An organic radical with 12 nuclei, in a field

An electron spin 1/2 has H = 300 Sᶻ + Σ A S·I (model values, MHz) with 2 × ¹⁹F (I = 1/2, A = 8), 4 × ²H (I = 1, A = 5), 2 × ¹H (I = 1/2, A = −3), 2 × ¹⁴N (I = 1, A = −24) and 2 × ¹H (I = 1/2, A = −50). Bound the lowest energy E at M = Sᶻ + Σ Iᶻ = −13/2, 1/2 and 5/2.

Bounds are rounded outwards (lower ones down, upper ones up), and the pieces' minima and the coefficients in Hψ/ψ are rounded down. Gains and percentages come from the printed bounds.

A star of bonds has no sign problem, so by Perron–Frobenius each group's total spin K is maximal in the lowest state, K = (1, 4, 1, 2, 1). Give each a piece A S·K + βSᶻ − μm, with m = Sᶻ + Kᶻ. These sum to H − μM if Σβ = 300 + 4μ, and then E ≥ μM + the sum of their minima. Their lower Breit–Rabi levels are −A/4 − μm − ½√(A²(K+½)² + 2Aβm + β²), or AK/2 ± β/2 − μm in the stretched states m = ±(K+½). With μ = 0, β = (139, 161, 0, 0, 0) gives E ≥ −73.724 − 90.780 − 1.500 − 24.000 − 25.000 = −215.004 at every M.

Barta's bound is E ≥ min Hψ/ψ for any ψ > 0, with the off-diagonal elements made negative. View a group as 2K qubits with n up, and take ψ = Π zⁿ. To the diagonal energy, flip-flops add −Σ|A|z(2K − n)/2 with the electron up, and −Σ|A|n/(2z) with it down.

M = −13/2. The basis state Sᶻ = −1/2, Kᶻ = (1, −3, −1, −2, −1) gives E ≤ −(300 + 8×1 − 5×3 + 3×1 + 24×2 + 50×1)/2 = −197. With μ = −2.8 the minima are:
  A = 8, β = 129.4, at m = 1/2: −2 + 1.4 − ½√(12² + 1035.2 + 129.4²) ≥ −67.540
  A = 5, β = 183.87, at m = −9/2 (stretched): 10 − 91.935 − 12.6 ≥ −94.535
  A = −3, β = −4.75, at m = −3/2 (stretched): −1.5 + 2.375 − 4.2 ≥ −3.325
  A = −24, β = −11.88, at m = −5/2 (stretched): −24 + 5.94 − 7 ≥ −25.060
  A = −50, β = −7.84, at m = −1/2: 12.5 − 1.4 − ½√(75² − 392 + 7.84²) ≥ −25.282
So E ≥ −67.540 − 94.535 − 3.325 − 25.060 − 25.282 + 18.2 = −197.542. With z = (19.57, 6.895, 0.3438, 0.8074, 0.9076), Hψ/ψ is at least:
  electron up, Σn = 2: −193.127 + 82.28n₁ + 19.737n₂ − 0.985n₃ − 2.312n₄ − 2.31n₅, least at (0, 0, 0, 2, 0): −197.751
  electron down, Σn = 3: −186.5 − 4.205n₁ − 2.863n₂ − 2.864n₃ − 2.863n₄ − 2.546n₅, least at (2, 0, 1, 0, 0): −197.774
So E ≥ −197.774 by Barta. Diagonalizing 47 states certifies [−197.28783, −197.28782], with ⟨Kᶻ⟩ ≈ (0.98, −2.99, −1.00, −2.00, −1.00).

M = 1/2. The basis state Sᶻ = −1/2, Kᶻ = (1, 4, −1, −2, −1) gives E ≤ −(300 + 8×1 + 5×4 + 3×1 + 24×2 + 50×1)/2 = −214.5. With μ = −2 the minima are:
  A = 8, β = 145.06, at m = 1/2: −2 + 1 − ½√(12² + 1160.48 + 145.06²) ≥ −75.745
  A = 5, β = 165.21, at m = 7/2: −1.25 + 7 − ½√(22.5² + 5782.35 + 165.21²) ≥ −85.879
  A = −3, β = −3.71, at m = −3/2 (stretched): −1.5 + 1.855 − 3 ≥ −2.645
  A = −24, β = −8.86, at m = −3/2: 6 − 3 − ½√(60² − 637.92 + 8.86²) ≥ −24.571
  A = −50, β = −5.7, at m = −3/2 (stretched): −25 + 2.85 − 3 ≥ −25.150
So E ≥ −75.745 − 85.879 − 2.645 − 24.571 − 25.150 − 1 = −214.99. With z = (11, 12, 1, 1, 1), Hψ/ψ is at least:
  electron up, Σn = 9: −242.5 + 48n₁ + 32.5n₂, least at (0, 1, 2, 4, 2): −210
  electron down, Σn = 10: −186.5 − 4.364n₁ − 2.709n₂, least at (2, 8, 0, 0, 0): −216.9
So E ≥ −216.9 by Barta. Diagonalizing 263 states certifies [−214.740129, −214.740128], with ⟨Kᶻ⟩ ≈ (1.00, 4.00, −1.00, −2.00, −1.00).

M = 5/2. The basis state Sᶻ = −1/2, Kᶻ = (1, 4, 1, −2, −1) gives E ≤ −(300 + 8×1 + 5×4 − 3×1 + 24×2 + 50×1)/2 = −211.5. With μ = 1.5 the minima are:
  A = 8, β = 115.2, at m = 1/2: −2 − 0.75 − ½√(12² + 921.6 + 115.2²) ≥ −62.618
  A = 5, β = 130.9, at m = 7/2: −1.25 − 5.25 − ½√(22.5² + 4581.5 + 130.9²) ≥ −81.037
  A = −3, β = 46.8, at m = 1/2: 0.75 − 0.75 − ½√(4.5² − 140.4 + 46.8²) ≥ −22.750
  A = −24, β = 8.4, at m = −5/2 (stretched): −24 − 4.2 + 3.75 ≥ −24.450
  A = −50, β = 4.7, at m = −3/2 (stretched): −25 − 2.35 + 2.25 ≥ −25.100
So E ≥ −62.618 − 81.037 − 22.750 − 24.450 − 25.100 + 3.75 = −212.205. With z = (12.56, 16.48, 30.13, 1.137, 1.062), Hψ/ψ is at least:
  electron up, Σn = 11: −441.646 + 54.24n₁ + 43.7n₂ + 43.695n₃ + 1.644n₄ + 1.55n₅, least at (0, 3, 2, 4, 2): −213.48
  electron down, Σn = 12: −186.5 − 4.319n₁ − 2.652n₂ + 1.45n₃ + 1.445n₄ + 1.459n₅, least at (2, 8, 0, 2, 0): −213.464
So E ≥ −213.48 by Barta. Diagonalizing 223 states certifies [−211.75799, −211.75798], with ⟨Kᶻ⟩ ≈ (1.00, 4.00, 1.00, −2.00, −1.00).

Each bound's distance from the upper end of E's enclosure, relative to that end's gain below the basis state. The last two bounds optimize a log ψ that is quadratic in the n's:
M | gain | pieces | Barta | quadratic, lower | quadratic, upper
−13/2 | 0.28782 | 88% | 169% | −197.320 (11%) | −197.28766 (0.056%)
1/2 | 0.240128 | 104% | 899% | −214.740218 (0.037%) | −214.740127 (<0.01%)
5/2 | 0.25798 | 173% | 668% | −211.75804 (0.023%) | −211.75798 (<0.01%)